Ising model on the checkerboard lattice, with J₁, J₂, J₃, J₄, J₅′ and h

The infinite checkerboard lattice consists of the integer points (x, y) with x + y odd, with metric R² = x² + y². Only symmetries that also keep the grid of points with x and y both even count. Each site has a spin σ = ±1, and H = Σ J σᵢσⱼ − Σ h σᵢ, counting each pair once, with couplings labelled by symmetry class.

class | R² | example | pairs per site
1 | 2 | (1,0) to (0,1) | 2
2 | 4 | (−1,0) to (1,0) | 1
3 | 8 | (−1,0) to (1,2) | 2
4 | 10 | (3,0) to (0,1) | 4
5′ | 16 | (0,1) to (4,1) | 1

Bound the ground-state energy per site, E₀, for (J₁, J₂, J₃, J₄, J₅′, h) = (−12, −7, 3, 4, 1, 4), (8, −6, 1, −1, 1, 21), (6, 4, 1, 1, 2, 39) and (3, 1, 1, 1, 1, 23).

With spatial averages M = ⟨σ⟩ and C = ⟨σᵢσⱼ⟩, the energy per site is E = 2J₁C₁ + J₂C₂ + 2J₃C₃ + 4J₄C₄ + J₅′C₅′ − hM. An inequality that holds in every state of a small cluster can be averaged over all the cluster's symmetry images. That makes it a linear constraint on these moments in any configuration, periodic or not. Below, a, b, c, … are the values on a cluster's sites, in order, and brackets give the classes of their pairs. Each step adds a constraint that the last optimum violates, and minimizes E again. The steps were picked from a wider search, with the final certificate known.

For (−12, −7, 3, 4, 1, 4), E = −4M − 24C₁ − 7C₂ + 6C₃ + 16C₄ + C₅′. Term by term, E ≥ −58 at the moments (M, C₁, C₂, C₃, C₄, C₅′) = (1, 1, 1, −1, −1, −1).
On the pair a (3,0), b (0,1) [in class 4], L₁ = ⟨(1−a)(1−b)⟩ = 1 − 2M + C₄ ≥ 0. It was −2 at the last optimum; now linear programming gives E ≥ −54 at (0, 1, 1, −1, −1, −1).
On the triangle a (1,0), b (3,0), c (0,1) [ac in class 1; ab in 2; bc in 4], ⟨(b+c−a)²⟩ = 3 − 2C₁ − 2C₂ + 2C₄ ≥ 1, as the sum is odd, so L₂ = 1 − C₁ − C₂ + C₄ ≥ 0. It was −2; now E ≥ −40 at (0, 1, −1, −1, −1, −1).
On (0,−1), (1,0), (2,1) [ab, bc in 1; ac in 3], (a−b+c)² ≥ 1 gives L₃ = 1 − 2C₁ + C₃ ≥ 0. It was −2; now E ≥ −28 at (0, 1, −1, 1, −1, −1).
On (0,−1), (3,0), (0,1) [ac in 2; ab, bc in 4], (a+b+c)² ≥ 1 gives L₄ = 1 + C₂ + 2C₄ ≥ 0. It was −2; now E ≥ −70/3 at (1/3, 1, −1/3, 1, −1/3, −1).
On (0,1), (4,1) [in class 5′], L₅ = ⟨(1−a)(1−b)⟩ = 1 − 2M + C₅′ ≥ 0. It was −2/3; now E ≥ −68/3 at (1/3, 1, −1/3, 1, −1/3, −1/3).
On (−2,−1), (1,0), (0,1) [bc in 1; ac in 3; ab in 4], (a+b−c)² ≥ 1 gives L₆ = 1 − C₁ − C₃ + C₄ ≥ 0. It was −4/3; now E ≥ −43/2 at (1/4, 1/2, 0, 0, −1/2, −1/2).
On a (0,−1), b (1,0), c (3,0), d (0,1) [ab, bd in 1; ad, bc in 2; ac, cd in 4], ⟨(a−b+c+d−1)²⟩ = 5 − 4M − 4C₁ + 4C₄ ≥ 1, so L₇ = 1 − M − C₁ + C₄ ≥ 0. It was −1/4; now E ≥ −21 at (0, 1/2, 0, 0, −1/2, −1).
The certificate is E + 21 = (37/4)L₂ + (25/4)L₃ + (9/4)L₄ + L₅ + (1/4)L₆ + 2L₇, in which no term is negative. From above, a search of periodic cells suggests σ = −1 only where x − y ≡ 1, 3 mod 8 (8-site cell). Per cell 4 of 16, 4 of 8, 8 of 16, 24 of 32 and 8 of 8 pairs are antiparallel, which matches the optimum, so E₀ = −21.
Relative to the ordering energy (a uniformly random configuration’s energy minus this one’s), 21, the gap went 176%, 157%, 90%, 33%, 11%, 7.9%, 2.4%, 0, and dropping one constraint reopens it to 56% (L₂), 56% (L₃), 11% (L₄), 0.95% (L₅) or 2.4% (L₇). Dropping just L₆ costs nothing. For general couplings the multipliers are (J₁ − 3J₂ + 2J₃ + 6J₄ + 2J₅′ − h)/4 on L₂, (J₂ + 2J₃ + 2J₅′ − 3J₁ − 2J₄ − h)/4 on L₃, (J₁ + J₂ + 2J₃ + 6J₄ + 2J₅′ − h)/4 on L₄, J₅′ on L₅, (J₂ + 2J₅′ − 3J₁ − 6J₃ − 2J₄ − h)/4 on L₆ and h − 2J₅′ on L₇. Varying h alone, the proof holds for 2 ≤ h ≤ 5.

For (8, −6, 1, −1, 1, 21), E = −21M + 16C₁ − 6C₂ + 2C₃ − 4C₄ + C₅′. With L₁ to L₇, E ≥ −48 at (1, −1, 1, −1, 1, 1).
On (1,0), (0,1) [in class 1], L₈ = ⟨(1−a)(1−b)⟩ = 1 − 2M + C₁ ≥ 0. It was −2; now E ≥ −29 at (0, −1, 1, −1, 1, −1).
On the sites of L₂, (a−b+c)² ≥ 1 gives L₉ = 1 + C₁ − C₂ − C₄ ≥ 0. It was −2; now E ≥ −21 at (0, −1, 1, −1, −1, −1).
On (0,−1), (−2,1), (2,1) [ab, ac in 3; bc in 5′], (a+b+c)² ≥ 1 gives L₁₀ = 1 + 2C₃ + C₅′ ≥ 0. It was −2; now E ≥ −19 at (0, −1, 1, −1, −1, 1).
On the sites of L₃, (a+b+c)² ≥ 1 gives L₁₁ = 1 + 2C₁ + C₃ ≥ 0. It was −2; now E ≥ −18 at (1/3, −1/3, 1, −1/3, −1/3, −1/3).
On a (0,−1), b (1,0), c (−2,1), d (2,1) [ab, bd in 1; ac, ad in 3; bc in 4; cd in 5′], ⟨(a+b+c+d−1)²⟩ = 5 − 8M + 4C₁ + 4C₃ + 2C₄ + 2C₅′ ≥ 1, so L₁₂ = 2 − 4M + 2C₁ + 2C₃ + C₄ + C₅′ ≥ 0. It was −4/3; now E ≥ −17 at (0, −1, 1, 1, −1, −1).
On (1,0), (0,1), (4,1) [ab in 1; ac in 4; bc in 5′], (a+b+c)² ≥ 1 gives L₁₃ = 1 + C₁ + C₄ + C₅′ ≥ 0. It was −2; now E ≥ −84/5 at (1/5, −3/5, 1, 1/5, −3/5, 1/5).
On the parallelogram a (1,0), b (0,1), c (4,1), d (3,2) [ab, cd in 1; ad in 3; ac, bd in 4; bc in 5′], ⟨(a+b+c+d−1)²⟩ = 5 − 8M + 4C₁ + 2C₃ + 4C₄ + 2C₅′ ≥ 1, so L₁₄ = 2 − 4M + 2C₁ + C₃ + 2C₄ + C₅′ ≥ 0. It was −4/5; now E ≥ −50/3 at (1/3, −1/3, 1, −1/3, −1/3, 1).
On a (0,−1), b (−1,0), c (−2,1), d (2,1), e (1,2) [ab, bc, de in 1; ac, ad, be in 3; ae, bd, ce in 4; cd in 5′], ⟨(a+b+c+d+e−2)²⟩ = 9 − 20M + 6C₁ + 6C₃ + 6C₄ + 2C₅′ ≥ 1, so L₁₅ = 4 − 10M + 3C₁ + 3C₃ + 3C₄ + C₅′ ≥ 0. It was −4/3; now E ≥ −65/4 at (1/4, −1/2, 1/2, 0, 0, 0).
The certificate is E + 65/4 = (121/16)L₈ + 6L₉ + (1/16)L₁₁ + (5/16)L₁₂ + (3/8)L₁₄ + (5/16)L₁₅. Take σ = −1 only where y ≡ 0, 2, 5 mod 8 (8-site cell). Per cell 12 of 16, 2 of 8, 8 of 16, 16 of 32 and 4 of 8 pairs are antiparallel, which matches the optimum, so E₀ = −65/4.
Relative to the ordering energy, 65/4, the gap went 195%, 78%, 29%, 17%, 11%, 4.6%, 3.4%, 2.6%, 0, and dropping one constraint reopens it to 71% (L₈), 54% (L₉), 0.51% (L₁₁), 0.70% (L₁₂), 0.92% (L₁₄) or 2.6% (L₁₅). As C₄ = −(3/4)L₈ + (1/4)L₁₁ − (3/4)L₁₂ + (1/2)L₁₄ + (1/4)L₁₅, any configuration within ε of E₀ has −(12/5)ε ≤ C₄ ≤ 4ε.

For (6, 4, 1, 1, 2, 39), E = −39M + 12C₁ + 4C₂ + 2C₃ + 4C₄ + 2C₅′. With L₁ to L₁₅, E ≥ −97/4 at (3/4, 1/2, −1, 0, 1/2, 1/2).
On (−1,0), (1,0) [in class 2], L₁₆ = ⟨(1−a)(1−b)⟩ = 1 − 2M + C₂ ≥ 0. It was −3/2; now E ≥ −19 at (3/7, −1/7, −1/7, 3/7, −1/7, −1/7).
On the square a (0,−1), b (−1,0), c (1,0), d (0,1) [ab, ac, bd, cd in 1; ad, bc in 2], ⟨(a+b+c+d−1)²⟩ = 5 − 8M + 8C₁ + 4C₂ ≥ 1, so L₁₇ = 1 − 2M + 2C₁ + C₂ ≥ 0. It was −2/7; now E ≥ −113/6 at (1/2, 0, 0, 1/3, 0, 0).
On a (0,−1), b (−1,0), c (1,0), d (−2,1), e (2,1) [ab, ac, bd, ce in 1; bc in 2; ad, ae in 3; be, cd in 4; de in 5′], ⟨(a+b+c+d+e−2)²⟩ = 9 − 20M + 8C₁ + 2C₂ + 4C₃ + 4C₄ + 2C₅′ ≥ 1, so L₁₈ = 4 − 10M + 4C₁ + C₂ + 2C₃ + 2C₄ + C₅′ ≥ 0. It was −1/3; now E ≥ −93/5 at (3/5, 1/5, 1/5, 1/5, 1/5, 1/5).
On a (0,−1), b (−1,0), c (1,0), d (−2,1), e (0,1), f (2,1), g (1,2), add these lines, whose means follow the arrows:
  −6(a + b + c + d + f + g) → −36M
  2(ab + ac + bd + cf + fg) → 10C₁
  2bc → 2C₂
  2(ad + af + bg) → 6C₃
  2(ag + bf + cd + dg) → 8C₄
  3df → 3C₅′
  2cg − (de + ef) → 0, in a further class 2′, with R² = 4
Over 2⁷ states the least sum is −15, so L₁₉ = 15 − 36M + 10C₁ + 2C₂ + 6C₃ + 8C₄ + 3C₅′ ≥ 0. It was −4/5; now E ≥ −37/2 at (1/2, 0, 0, 1/2, 0, 0).
The certificate is E + 37/2 = (7/4)L₁ + L₅ + (33/4)L₈ + (25/8)L₁₆ + (5/8)L₁₈ + (1/8)L₁₉. Take σ = −1 only where 2x + y ≡ 0, 2 mod 8 (8-site cell). Per cell 8 of 16, 4 of 8, 4 of 16, 16 of 32 and 4 of 8 pairs are antiparallel, which matches the optimum, so E₀ = −37/2.
Relative to the ordering energy, 37/2, the gap went 31%, 2.7%, 1.8%, 0.54%, 0, and dropping one constraint reopens it to 1.5% (L₁), 6.2% (L₅), 21% (L₈), 24% (L₁₆) or 0.54% (L₁₉). Dropping just L₁₈ costs nothing. The simpler choice of σ = −1 only where y ≡ 1 mod 4 (4-site cell) has moments (1/2, 0, 0, 0, 0, 1), so the certificate's nonzero term is L₅ = 1, and it lies 1 above the lower bound.

For (3, 1, 1, 1, 1, 23), E = −23M + 6C₁ + C₂ + 2C₃ + 4C₄ + C₅′. With L₁ to L₁₉, E ≥ −189/17 at (13/17, 9/17, 9/17, 1/17, 9/17, 9/17).
On (−1,0), (1,2) [in class 3], L₂₀ = ⟨(1−a)(1−b)⟩ = 1 − 2M + C₃ ≥ 0. It was −8/17; now E ≥ −119/11 at (7/11, 3/11, 3/11, 3/11, 3/11, 3/11).
On a (0,−1), b (−1,0), c (1,0), d (−2,1), e (0,1), f (2,1), g (−1,2), k (1,2), add:
  −4(a + b + c + d + f + g + k) → −28M
  ab + ac + bd + cf + dg + fk → 6C₁
  bc + gk → 2C₂
  ad + af + bk + cg → 4C₃
  ag + ak + bf + cd + dk + fg → 6C₄
  2df → 2C₅′
  bg + ck − (de + ef) → 0, in class 2′
Over 2⁸ states the least sum is −12, so L₂₁ = 6 − 14M + 3C₁ + C₂ + 2C₃ + 3C₄ + C₅′ ≥ 0. It was −2/11; now E ≥ −32/3 at (2/3, 1/3, 1/3, 1/3, 1/3, 1/3).
The certificate is E + 32/3 = (3/2)L₁ + (1/6)L₅ + (7/2)L₈ + (1/6)L₁₆ + (1/3)L₂₀ + (5/6)L₂₁. Take σ = −1 only at (1,−2), (1,0), with periods (4,0), (2,6) (12-site cell). Per cell 8 of 24, 4 of 12, 8 of 24, 16 of 48 and 4 of 12 pairs are antiparallel, which matches the optimum, so E₀ = −32/3.
Relative to the ordering energy, 32/3, the gap went 4.2%, 1.4%, 0, and dropping one constraint reopens it to 3.1% (L₁), 3.1% (L₅), 15% (L₈), 3.1% (L₁₆), 1.3% (L₂₀) or 1.4% (L₂₁). For general couplings the multipliers are (h − 4J₁ − 2J₂ − 4J₃ − 2J₅′)/2 on L₁, (4J₅′ + h − 4J₁ − 2J₂ − 4J₃ − 8J₄)/6 on L₅, (h − 2J₂ − 4J₃ − 8J₄ − 2J₅′)/2 on L₈, (4J₂ + h − 4J₁ − 4J₃ − 8J₄ − 2J₅′)/6 on L₁₆, (2J₃ + h − 4J₁ − 2J₂ − 8J₄ − 2J₅′)/3 on L₂₀ and (4J₁ + 2J₂ + 4J₃ + 8J₄ + 2J₅′ − h)/6 on L₂₁. Varying h alone, the proof holds for 22 ≤ h ≤ 28. Below 22 the structure is beaten by σ = −1 only where y ≡ 1 mod 4 (4-site cell), with moments (1/2, 0, 0, 0, 0, 1). Above 28 it is beaten by σ = +1 everywhere, with moments (1, 1, 1, 1, 1, 1).

The searches whose results were kept took 0.8 s.